Dicke model of 5 + 20 + 4 qubits

Qubits with Pauli matrices X, Y, Z form groups of N = 5, 20 and 4, and Σₛ sums over group s. They couple to an untruncated mode through q = a + a† and yₛ = ΣₛXᵢ/√Nₛ. In units of a's quantum,
H = a†a + 0.5Σ₁Zᵢ + 0.75Σ₂Zᵢ + Σ₃Zᵢ + 0.2qy₁ + 0.25qy₂ + 0.6qy₃.
Enclose the ground energy E over all spin sectors, and ⟨q²⟩.

Bounds are rounded outwards (lower ones down, upper ones up), and product states' energies are rounded up. Gaps come from the printed numbers.

With |A|² = A†A, a†a = |a − a†|²/4 + q²/4 − 1/2, so the commuting coordinates x = (q, y₁, y₂, y₃) have the potential xᵀKx/4, with K = [1, 0.4, 0.5, 1.2; 0.4, 0, 0, 0; 0.5, 0, 0, 0; 1.2, 0, 0, 0]. The qubits' splittings are Δ = 1, 1.5, 2. If each group were an oscillator (Holstein–Primakoff), the squared frequencies would be the eigenvalues of diag(1, 1, 1.5, 2)(K + diag(0, 1, 1.5, 2)), so z⁴ − 8.25z³ + 19.085z² − 12.015z − 0.42 = 0 and z ≈ −0.0332, 1.11, 2.37, 4.80. A negative root means that ⟨X⟩ = 0 is unstable at large N, so there is no estimate. A product state with ⟨X⟩ = 0.21, 0.089, 0.338, and each mode in its best Gaussian state, gives E ≤ −21.508. Ritz's method on 2730 permutation-symmetric states about ⟨X⟩ = 0 gives E ≤ −21.773, a gain of C ≈ 0.265.

From below, subtract |A|²/4 for one operator A on each mode and each qubit, as if the ground state were a Gaussian in x.
For a: A = (a − a†) + 0.669q + 0.283y₁ + 0.253y₂ + 0.516y₃. Its commutator leaves (0.669 − 1)/2 = −0.1655.
For a qubit of group 1: A = −icY + 1.027(X − y₁/√5) + (0.268q + 0.983y₁ − 0.029y₂ − 0.053y₃)/√5. Its own X has the weight 1.027 + (0.983 − 1.027)/5 = 1.0182, so c = 1/1.0182 ≈ 0.98213 makes the commutator supply 0.5Z. In the sum over the group, Σ(X − y/√N)² = N − y² and its cross terms cancel, so the group costs 5(c² + 1.027²)/4 ≤ 2.525.
For a qubit of group 2: A = −icY + 1.231(X − y₂/√20) + (0.307q − 0.038y₁ + 1.202y₂ − 0.05y₃)/√20. Its own X has the weight 1.231 + (1.202 − 1.231)/20 = 1.22955, so c = 1.5/1.22955 ≈ 1.2200, and the cost is 20(c² + 1.231²)/4 ≤ 15.019.
For a qubit of group 3: A = −icY + 1.517(X − y₃/√4) + (0.62q − 0.067y₁ − 0.05y₂ + 1.423y₃)/√4. Its own X has the weight 1.517 + (1.423 − 1.517)/4 = 1.4935, so c = 2/1.4935 ≈ 1.3391, and the cost is 4(c² + 1.517²)/4 ≤ 4.095.
Let W's rows be the linear forms in x that end each A. What is left of K is
K + diag(0, 1.027², 1.231², 1.517²) − WᵀW = [0.001966, 0.000435, 0.000501, 0.00209; 0.000435, 0.002418, −0.000766, −0.000488; 0.000501, −0.000766, 0.003207, −0.000835; 0.00209, −0.000488, −0.000835, 0.004795].
That is positive semidefinite, with the nonzero pivots 0.0020, 0.0023, 0.0027, 0.0011, so E ≥ −0.1655 − 2.525 − 15.019 − 4.095 = −21.8045.

With more digits, and with parts of W left out:
restriction | lower bound | gap/C | time
no x in the mode's A (adiabatic) | −22.009 | 0.89 | 20 ms
W diagonal | −23.399 | 6.1 | 20 ms
no q in the qubits' A | −22.147 | 1.4 | 20 ms
no y in the mode's A | −21.924 | 0.57 | 20 ms
no restriction | −21.800 | 0.10 | 20 ms

Re-optimized squares give H + 0.05q² ≥ −21.67 and H − 0.01q² ≥ −21.841. Subtracting E ≤ −21.773 and dividing shows 2.06 ≤ ⟨q²⟩ ≤ 6.8 in the ground state, where a's vacuum has 1.

With one thing changed, and C taken afresh in each row:
change | product state's ⟨X⟩ | its energy | oscillator estimate | E | gap/C
mode–qubit couplings × 0.25 | 0, 0, 0 | −21.5000000 | −21.5105258 | [−21.5105147, −21.5105071] | 7.2e-4
× 0.5 | 0, 0, 0 | −21.50000 | −21.54509 | [−21.54485, −21.54469] | 0.0036
× 0.75 | 0, 0, 0 | −21.5000 | −21.6180 | [−21.6158, −21.6142] | 0.014
× 1.5 | 0.869, 0.591, 0.947 | −25.371 | unstable | [−25.621, −25.429] | 3.3
× 2 | 0.964, 0.835, 0.987 | −35.552 | unstable | [−35.730, −35.579] | 5.6
each N × 4 | 0.21, 0.089, 0.338 | −86.032 | unstable | [−86.363, −86.327] | 0.12
each N × 20 | 0.21, 0.089, 0.338 | −430.162 | unstable | [−430.513, −430.417] | 0.38